A Robin wall in a quadratic-plus-quartic potential

(a) A particle on x > 0, with ψ′(0) = (1/4)ψ(0), has H = −d²/dx² + V with V = x⁴ + x²/4 (ħ²/2m = 1). Enclose its lowest energy E₀.
(b) As in (a), with V = x⁴ + x²/2.
(c) As in (a), with V = x⁴ + 9x².

Bounds are rounded outwards (lower ones down, upper ones up). Gaps and percentages come from the rounded numbers as printed.

(a) The energy is ∫(ψ′² + Vψ²) + (1/4)ψ(0)². Completing the square with any W gives ∫((ψ′ + Wψ)² + Uψ²), with U = V + W′ − W², plus a boundary term. The boundary term is (W(0) + 1/4)ψ(0)², so W(0) = −1/4 gives E₀ ≥ inf U.

With W = ax − 1/4, inf U is largest near a = 1.32. For W = 4x/3 − 1/4, U = x⁴ + x²/4 + 4/3 − (16x²/9 − 2x/3 + 1/16), and
  U − 931/768 = x⁴ − 55x²/36 + 2x/3 + 15/256 = (x − 3/4)²(x² + 79x/54 + 5/48) + x³/27 ≥ 0
so E₀ ≥ 931/768 > 1.212.

With W = −1/4 + ax + bx², inf U is largest near a = 1.36 and b = 0.176. For W = −1/4 + 4x/3 + x²/6, U = x⁴ + x²/4 + x/3 + 4/3 − (x⁴/36 + 4x³/9 + 61x²/36 − 2x/3 + 1/16), and
  U − 61/48 = 35x⁴/36 − 4x³/9 − 13x²/9 + x = x(x − 1)²(35x/36 + 23/48) + (49/48)x(x − 5/7)² ≥ 0
so E₀ ≥ 61/48 > 1.270.

Upper bound. In this form of the energy a trial state needs no condition at 0. Take ψ = (1 + 3x)φ with φ = e^(−2x), so that ψ′/φ = 1 − 6x. Averaging over the normalized φ², ⟨xⁿ⁺¹⟩/⟨xⁿ⟩ = (n + 1)/4, so ⟨x⟩ = 1/4, ⟨x²⟩ = 1/8, ⟨x³⟩ = 3/32, ⟨x⁴⟩ = 3/32, ⟨x⁵⟩ = 15/128 and ⟨x⁶⟩ = 45/256. Then
  norm = ⟨9x² + 6x + 1⟩ = 9/8 + 3/2 + 1 = 29/8
  kinetic = ⟨36x² − 12x + 1⟩ = 9/2 − 3 + 1 = 5/2
  potential = ⟨9x⁶ + 6x⁵ + 13x⁴/4 + 3x³/2 + x²/4⟩ = 405/256 + 45/64 + 39/128 + 9/64 + 1/32 = 707/256
Also ψ(0)²/∫φ² = 4, so E₀ ≤ (5/2 + 707/256 + 1)/(29/8) = 1603/928 < 1.728.

Take ψ = (1 + 3x + 8x²)φ with φ = e^(−3x), so that ψ′/φ = 7x − 24x². Averaging over the normalized φ², ⟨xⁿ⁺¹⟩/⟨xⁿ⟩ = (n + 1)/6, so ⟨x⟩ = 1/6, ⟨x²⟩ = 1/18, ⟨x³⟩ = 1/36, ⟨x⁴⟩ = 1/54, ⟨x⁵⟩ = 5/324, ⟨x⁶⟩ = 5/324, ⟨x⁷⟩ = 35/1944 and ⟨x⁸⟩ = 35/1458. Then
  norm = ⟨64x⁴ + 48x³ + 25x² + 6x + 1⟩ = 32/27 + 4/3 + 25/18 + 1 + 1 = 319/54
  kinetic = ⟨576x⁴ − 336x³ + 49x²⟩ = 32/3 − 28/3 + 49/18 = 73/18
  potential = ⟨64x⁸ + 48x⁷ + 41x⁶ + 18x⁵ + 29x⁴/4 + 3x³/2 + x²/4⟩ = 1120/729 + 70/81 + 205/324 + 5/18 + 29/216 + 1/24 + 1/72 = 20417/5832
Also ψ(0)²/∫φ² = 6, so E₀ ≤ (73/18 + 20417/5832 + 3/2)/(319/54) = 52817/34452 < 1.534.

So 1.270 ≤ E₀ ≤ 1.534, a gap of 18% of the zero-point energy. Numerically (uncertified) E₀ ≈ 1.4474. On the same scale the lower bounds 1.212 and 1.270 miss it by 16% and 12%, and the upper bounds 1.728 and 1.534 by 19% and 6.0%.

(b) The boundary term is (W(0) + 1/4)ψ(0)², so W(0) = −1/4 gives E₀ ≥ inf U.

With W = ax − 1/4, inf U is largest near a = 1.41. For W = 3x/2 − 1/4, U = x⁴ + x²/2 + 3/2 − (9x²/4 − 3x/4 + 1/16), and
  U − 53/40 = x⁴ − 7x²/4 + 3x/4 + 9/80 = (x − 4/5)²(x² + 8x/5 + 89/525) + (1/2100)(x − 29/10)² ≥ 0
so E₀ ≥ 53/40 = 1.325.

With W = −1/4 + ax + bx², inf U is largest near a = 1.45 and b = 0.142. For W = −1/4 + 36x/25 + 4x²/25, U = x⁴ + x²/2 + 8x/25 + 36/25 − (16x⁴/625 + 288x³/625 + 1246x²/625 − 18x/25 + 1/16), and
  U − 551/400 = (609/625)x²(x − 1)² + (186/125)x(x − 5/6)² + 3x²/250 + x/150 ≥ 0
so E₀ ≥ 551/400 > 1.377.

Upper bound. Take ψ = (1 + 3x)φ with φ = e^(−2x), so that ψ′/φ = 1 − 6x. Averaging over the normalized φ², ⟨xⁿ⁺¹⟩/⟨xⁿ⟩ = (n + 1)/4, so ⟨x⟩ = 1/4, ⟨x²⟩ = 1/8, ⟨x³⟩ = 3/32, ⟨x⁴⟩ = 3/32, ⟨x⁵⟩ = 15/128 and ⟨x⁶⟩ = 45/256. Then
  norm = ⟨9x² + 6x + 1⟩ = 9/8 + 3/2 + 1 = 29/8
  kinetic = ⟨36x² − 12x + 1⟩ = 9/2 − 3 + 1 = 5/2
  potential = ⟨9x⁶ + 6x⁵ + 11x⁴/2 + 3x³ + x²/2⟩ = 405/256 + 45/64 + 33/64 + 9/32 + 1/16 = 805/256
Also ψ(0)²/∫φ² = 4, so E₀ ≤ (5/2 + 805/256 + 1)/(29/8) = 1701/928 < 1.833.

Take ψ = (1 + 3x + 15x²/2)φ with φ = e^(−3x), so that ψ′/φ = 6x − 45x²/2. Averaging over the normalized φ², ⟨xⁿ⁺¹⟩/⟨xⁿ⟩ = (n + 1)/6, so ⟨x⟩ = 1/6, ⟨x²⟩ = 1/18, ⟨x³⟩ = 1/36, ⟨x⁴⟩ = 1/54, ⟨x⁵⟩ = 5/324, ⟨x⁶⟩ = 5/324, ⟨x⁷⟩ = 35/1944 and ⟨x⁸⟩ = 35/1458. Then
  norm = ⟨225x⁴/4 + 45x³ + 24x² + 6x + 1⟩ = 25/24 + 5/4 + 4/3 + 1 + 1 = 45/8
  kinetic = ⟨2025x⁴/4 − 270x³ + 36x²⟩ = 75/8 − 15/2 + 2 = 31/8
  potential = ⟨225x⁸/4 + 45x⁷ + 417x⁶/8 + 57x⁵/2 + 13x⁴ + 3x³ + x²/2⟩ = 875/648 + 175/216 + 695/864 + 95/216 + 13/54 + 1/12 + 1/36 = 9737/2592
Also ψ(0)²/∫φ² = 6, so E₀ ≤ (31/8 + 9737/2592 + 3/2)/(45/8) = 23669/14580 < 1.624.

So 1.377 ≤ E₀ ≤ 1.624, a gap of 16% of the zero-point energy. Numerically (uncertified) E₀ ≈ 1.5405. On the same scale the lower bounds 1.325 and 1.377 miss it by 14% and 11%, and the upper bounds 1.833 and 1.624 by 19% and 5.4%.

(c) The boundary term is (W(0) + 1/4)ψ(0)², so W(0) = −1/4 gives E₀ ≥ inf U.

With W = ax − 1/4, inf U is largest near a = 3.42. For W = 17x/5 − 1/4, U = x⁴ + 9x² + 17/5 − (289x²/25 − 17x/10 + 1/16), and
  U − 267/80 = x⁴ − 64x²/25 + 17x/10 = x²(x − 1)² + 2x(x − 89/100)² + 579x/5000 ≥ 0
so E₀ ≥ 267/80 > 3.33.

With W = −1/4 + ax + bx², inf U is largest near a = 3.52 and b = −0.315. For W = −1/4 + 141x/40 − 13x²/40, U = x⁴ + 9x² + 141/40 − 13x/20 − (169x⁴/1600 − 1833x³/800 + 20141x²/1600 − 141x/80 + 1/16), and
  U − 55/16 = (x − 3/5)²(1431x²/1600 + 1435x/432 + 5/72) + 577x³/13500 + 197x²/30000 ≥ 0
so E₀ ≥ 55/16 > 3.43.

Upper bound. Take ψ = (1 + 4x)φ with φ = e^(−3x), so that ψ′/φ = 1 − 12x. Averaging over the normalized φ², ⟨xⁿ⁺¹⟩/⟨xⁿ⟩ = (n + 1)/6, so ⟨x⟩ = 1/6, ⟨x²⟩ = 1/18, ⟨x³⟩ = 1/36, ⟨x⁴⟩ = 1/54, ⟨x⁵⟩ = 5/324 and ⟨x⁶⟩ = 5/324. Then
  norm = ⟨16x² + 8x + 1⟩ = 8/9 + 4/3 + 1 = 29/9
  kinetic = ⟨144x² − 24x + 1⟩ = 8 − 4 + 1 = 5
  potential = ⟨16x⁶ + 8x⁵ + 145x⁴ + 72x³ + 9x²⟩ = 20/81 + 10/81 + 145/54 + 2 + 1/2 = 50/9
Also ψ(0)²/∫φ² = 6, so E₀ ≤ (5 + 50/9 + 3/2)/(29/9) = 217/58 < 3.75.

So 3.43 ≤ E₀ ≤ 3.75, a gap of 9.0% of the zero-point energy. Numerically (uncertified) E₀ ≈ 3.550. On the same scale the lower bounds 3.33 and 3.43 miss it by 6.2% and 3.4%, and the upper by 5.6%.